Adding strictly correlated electrons to 7 sites of a square lattice

A finite lattice model has any number of electrons, at most one per site. The sites are A (0,0), B (1,0), C (1,1), D (5,0), E (5,1), F (6,1), G (6,2):

  A B       D
    C       E F
              G

The Coulomb pair energy 36/r is rounded to w = 36, 25, 16, 9, 9, 7, 7, 7, 6, 6 at squared distances r² = 1, 2, 5, 16, 17, 25, 26, 29, 37, 40. For 0 ≤ x ≤ 0.5 the mean occupations are ρ = A x, B x, C x, D 0.5 + x, E 0.9, F 0.9, G 0.9. A plan is a mixture of configurations (lists of occupied sites) with these means, and V(x) is the least mean repulsion of any plan.

The pair energies are
   B  C D  E  F  G
A 36 25 7  7  6  6
B    36 9  9  7  7
C       9  9  7  7
D         36 25 16
E            36 25
F               36

Lower bounds. For a potential u on the sites, let c be the least of repulsion minus summed u over the 128 configurations. Averaging over a plan gives V(x) ≥ c + Σ u_i ρ_i(x), a line of slope u_A + u_B + u_C + u_D. Each u below is optimal at the stated x, and a configuration that attains c is in brackets.
1. At x = 0, u = (19, 23, 23, 77, 97, 97, 77) has c = 96 − 270 = −174 (ADFG) and Σuρ = 282.4 + 142x, so V ≥ 108.4 + 142x.
2. At x = 0.5, u = (51, 57, 57, 93, 113, 110, 90) has c = 257 − 514 = −257 (ACDEFG) and Σuρ = 328.2 + 258x, so V ≥ 71.2 + 258x.
3. Lines 1 and 2 cross at x ≈ 0.32, where u = (26, 32, 32, 86, 106, 104, 84) has c = 200 − 406 = −206 (ADEFG) and Σuρ = 307.6 + 176x, so V ≥ 101.6 + 176x.
4. Lines 1 and 3 cross at x = 0.2, where u = (26, 31, 31, 85, 105, 103, 83) has c = 200 − 402 = −202 (ADEFG) and Σuρ = 304.4 + 173x, so V ≥ 102.4 + 173x.
5. Lines 2 and 3 cross at x ≈ 0.37, where u = (44, 50, 50, 86, 106, 104, 84) has c = 144 − 368 = −224 (ACDFG) and Σuρ = 307.6 + 230x, so V ≥ 83.6 + 230x.
6. Lines 1 and 4 cross at x ≈ 0.19, where u = (20, 24, 24, 78, 98, 97, 77) has c = 117 − 293 = −176 (ADEF) and Σuρ = 283.8 + 146x, so V ≥ 107.8 + 146x.
7. Lines 2 and 5 cross at x ≈ 0.44, where u = (45, 51, 51, 87, 107, 104, 84) has c = 167 − 394 = −227 (ACDEF) and Σuρ = 309 + 234x, so V ≥ 82 + 234x.

Upper bounds. At both ends, and wherever the highest line changes, a plan attains it:
x = 0: 0.5 EFG + 0.2 DEFG + 0.1 DEF + 0.1 DEG + 0.1 DFG costs 0.5·97 + 0.2·174 + 0.1·97 + 0.1·77 + 0.1·77 = 108.4.
Lines 1 and 6, x = 0.6/4 = 0.15: 0.35 DEFG + 0.15 AEFG + 0.15 CEFG + 0.1 BDFG + 0.1 DEF + 0.1 DEG + 0.05 BEFG costs 0.35·174 + 0.15·116 + 0.15·120 + 0.1·100 + 0.1·97 + 0.1·77 + 0.05·120 = 129.7.
Lines 6 and 4, x = 5.4/27 = 0.2: 0.4 DEFG + 0.2 CEFG + 0.1 ADEF + 0.1 ADEG + 0.1 BDFG + 0.1 BEFG costs 0.4·174 + 0.2·120 + 0.1·117 + 0.1·97 + 0.1·100 + 0.1·120 = 137.
Lines 4 and 3, x = 0.8/3 = 4/15: 4/15 ADEFG + 7/30 CEFG + 0.2 DEFG + 0.1 BDEG + 0.1 BDFG + 1/15 BDEF + 1/30 CDEF costs (4/15)·200 + (7/30)·120 + 0.2·174 + 0.1·102 + 0.1·100 + (1/15)·122 + (1/30)·122 = 2228/15.
Lines 3 and 5, x = 18/54 = 1/3: 1/3 ADEFG + 0.2 CDEFG + 2/15 CEFG + 0.1 BDEF + 0.1 BDEG + 0.1 BDFG + 1/30 BEFG costs (1/3)·200 + 0.2·206 + (2/15)·120 + 0.1·122 + 0.1·102 + 0.1·100 + (1/30)·120 = 2404/15.
Lines 5 and 7, x = 1.6/4 = 0.4: 0.2 ADEFG + 0.2 BDEFG + 0.2 CDEFG + 0.1 ACDFG + 0.1 ACEFG + 0.1 BDEF + 0.1 BDEG costs 0.2·200 + 0.2·206 + 0.2·206 + 0.1·144 + 0.1·164 + 0.1·122 + 0.1·102 = 175.6.
Lines 7 and 2, x = 10.8/24 = 0.45: 0.45 BDEFG + 0.1 ACDEF + 0.1 ACDEG + 0.1 ACDFG + 0.1 ADEFG + 0.1 CDEFG + 0.05 ACEFG costs 0.45·206 + 0.1·167 + 0.1·147 + 0.1·144 + 0.1·200 + 0.1·206 + 0.05·164 = 187.3.
x = 0.5: 0.5 BDEFG + 0.2 ACDEFG + 0.1 ACDEF + 0.1 ACDEG + 0.1 ACDFG costs 0.5·206 + 0.2·257 + 0.1·167 + 0.1·147 + 0.1·144 = 200.2.
Mixing neighbouring plans attains it in between, so V is exact throughout. Its greatest sag below its end-to-end chord is 9.33, and relative to that the largest gap was 44% with 2 lines, 22% with 3 or 4, 1.9% with 5 and 1.8% with 6.

At a kink two potentials are optimal, so their difference stops a combination of counts n from fluctuating:
x | slope | in every optimal plan
0.15 | 142 → 146 | n(ABCDE) = 2
0.2 | 146 → 173 | 7n(BCDE) + 6n(AFG) = 26
4/15 | 173 → 176 | n(BCDEFG) = 4
1/3 | 176 → 230 | n(ABC) = 1
0.4 | 230 → 234 | n(ABCDE) = 3
0.45 | 234 → 258 | n(ABCDEFG) = 5
For any bias b between 176 and 230, V(x) − bx is least at x = 1/3. Of the slope's overall rise of 116, the kinks where the total number is sharp carry 27 at x = 0.2 (four electrons) and 24 at x = 0.45 (five electrons).